Ising model on the hexagonal diamond lattice: how to share the energy among clusters

The infinite hexagonal diamond lattice has sites (1,0,−1), (0,0,0), (0,0,3), (1,0,4), repeated with periods (1,1,0), (−1,2,0) and (0,0,8), with metric R² = 8x² + 8xy + 8y² + z². Each site has a spin σ = ±1, and H = Σ J σᵢσⱼ, counting each pair once, with couplings labelled by symmetry class.

class | R² | example | pairs per site
1 | 9 | (1,0,−1) to (0,0,0), Δz = ±1 | 3/2
1′ | 9 | (0,0,0) to (0,0,3), Δz = ±3 | 1/2
2 | 24 | (0,0,0) to (1,1,0), Δz = 0 | 3

Bound the ground-state energy per site, E₀, for (J₁, J₁′, J₂) = (4, 1, 1), (10, 3, 3) and (10, −1, 2).

With spatial averages C = ⟨σᵢσⱼ⟩, the energy per site is E = (3/2)J₁C₁ + (1/2)J₁′C₁′ + 3J₂C₂. If a cluster's energy ε averages to E over its symmetry images, then E₀ ≥ min ε. Equal shares divide each coefficient by the number of such terms in the cluster. Optimized shares, from a linear program, move weight between terms that are congruent under the lattice's symmetries. Consistent marginals also allow differences of congruent products that are not in H, which average to zero too. Every bound is checked exactly on all states. The clusters need not be nested, and a site's letter also stands for its value.

sites | cluster | terms in C₁, C₁′, C₂ | states up to symmetry
5 | a (1,0,−4), b (1,0,−1), c (2,−1,0), d (0,0,0), e (1,1,0) | 3, 1, 3 | 16
8 | a (1,0,−1), b (2,−1,0), c (0,0,0), d (1,1,0), e (2,−1,3), f (0,0,3), g (1,1,3), k (1,0,4) | 6, 3, 6 | 46
9 | a (1,0,−1), b (−1,1,−1), c (0,2,−1), d (0,0,0), e (1,1,0), f (−1,2,0), g (0,0,3), k (1,1,3), l (−1,2,3) | 6, 3, 9 | 120
12 | a (1,0,−1), b (−1,1,−1), c (0,2,−1), d (0,0,0), e (1,1,0), f (−1,2,0), g (0,0,3), k (1,1,3), l (−1,2,3), m (1,0,4), o (−1,1,4), p (0,2,4) | 12, 3, 12 | 430

The 5-site cluster can be checked by hand. The table below lists its states up to symmetry and a flip of all spins, with their sums of the terms in C₁, C₁′, C₂, and their energies.
For (4, 1, 1), equal shares for (C₁, C₁′, C₂) are (2, 1/2, 1), which gives ε₁ ≥ −7/2.
For (10, 3, 3), equal shares are (5, 3/2, 3), which gives ε₂ ≥ −19/2.
For (10, −1, 2), equal shares are (5, −1/2, 2), which gives ε₃ ≥ −19/2.

abcde | sums of its terms | 2ε₁ | 2ε₂ | 2ε₃
+++++ | 3, 1, 3 | 19 | 51 | 41
++++− | 1, 1, −1 | 3 | 7 | 5
+++−− | −1, 1, −1 | −5 | −13 | −15
++−−− | −3, 1, 3 | −5 | −9 | −19
+−+++ | −3, −1, 3 | −7 | −15 | −17
+−++− | −1, −1, −1 | −7 | −19 | −13
+−+−− | 1, −1, −1 | 1 | 1 | 7
+−−−− | 3, −1, 3 | 17 | 45 | 43

For (4, 1, 1), take σ = −1 only where z ≡ 1 mod 2 (4-site cell). Its moments (C₁, C₁′, C₂) are (−1, −1, 1), so E₀ ≤ −7/2. The table gives a lowest state of each cluster under equal shares, and its lower bounds. Gaps, in brackets, are relative to the ordering energy (a uniformly random configuration’s energy minus this one’s), 7/2. Consistent marginals gain nothing over optimized shares on these clusters. An entry “same” repeats the bound to its left.

sites | lowest state | equal | optimized
5 | +−+++ | −7/2 | same
8 | ++−−−++− | −7/2 | same
9 | +++−−−++− | −9/2 (29%) | −7/2
12 | +++−−−+++−−− | −7/2 | same

So E₀ = −7/2. On 9 sites equal shares pick +++−−−++−, which, averaged over the cluster's symmetries, gives ⟨de⟩ = 1 but ⟨gk⟩ = −1/3, although these are congruent.

For (10, 3, 3), take σ = −1 only where x − y + 3z ≡ 0, 1 mod 6 (8-site cell). Its moments are (−1/3, −1, −1/3), so E₀ ≤ −19/2. Gaps, in brackets, are relative to the ordering energy, 19/2. Consistent marginals gain nothing over optimized shares on these clusters.

sites | lowest state | equal | optimized
5 | +−++− | −19/2 | same
8 | ++−−−++− | −19/2 | same
9 | +++−−−++− | −21/2 (11%) | −19/2
12 | ++−−+++−−+−+ | −19/2 | same

So E₀ = −19/2.

For (10, −1, 2), take σ = −1 only where x − y ≡ 1 mod 3 (4-site cell). Its moments are (−1, 1, 1), so E₀ ≤ −19/2. Gaps, in brackets, are relative to the ordering energy, 19/2. Consistent marginals gain nothing over optimized shares on these clusters.

sites | lowest state | equal | optimized
5 | ++−−− | −19/2 | same
8 | +−−−−−−+ | −19/2 | same
9 | +++−−−+−− | −71/6 (25%) | −19/2
12 | +++−−−−−−+++ | −19/2 | same

So E₀ = −19/2.

The linear programs for the two largest clusters took 0.05 s on 9 sites and 0.1 s on 12 sites.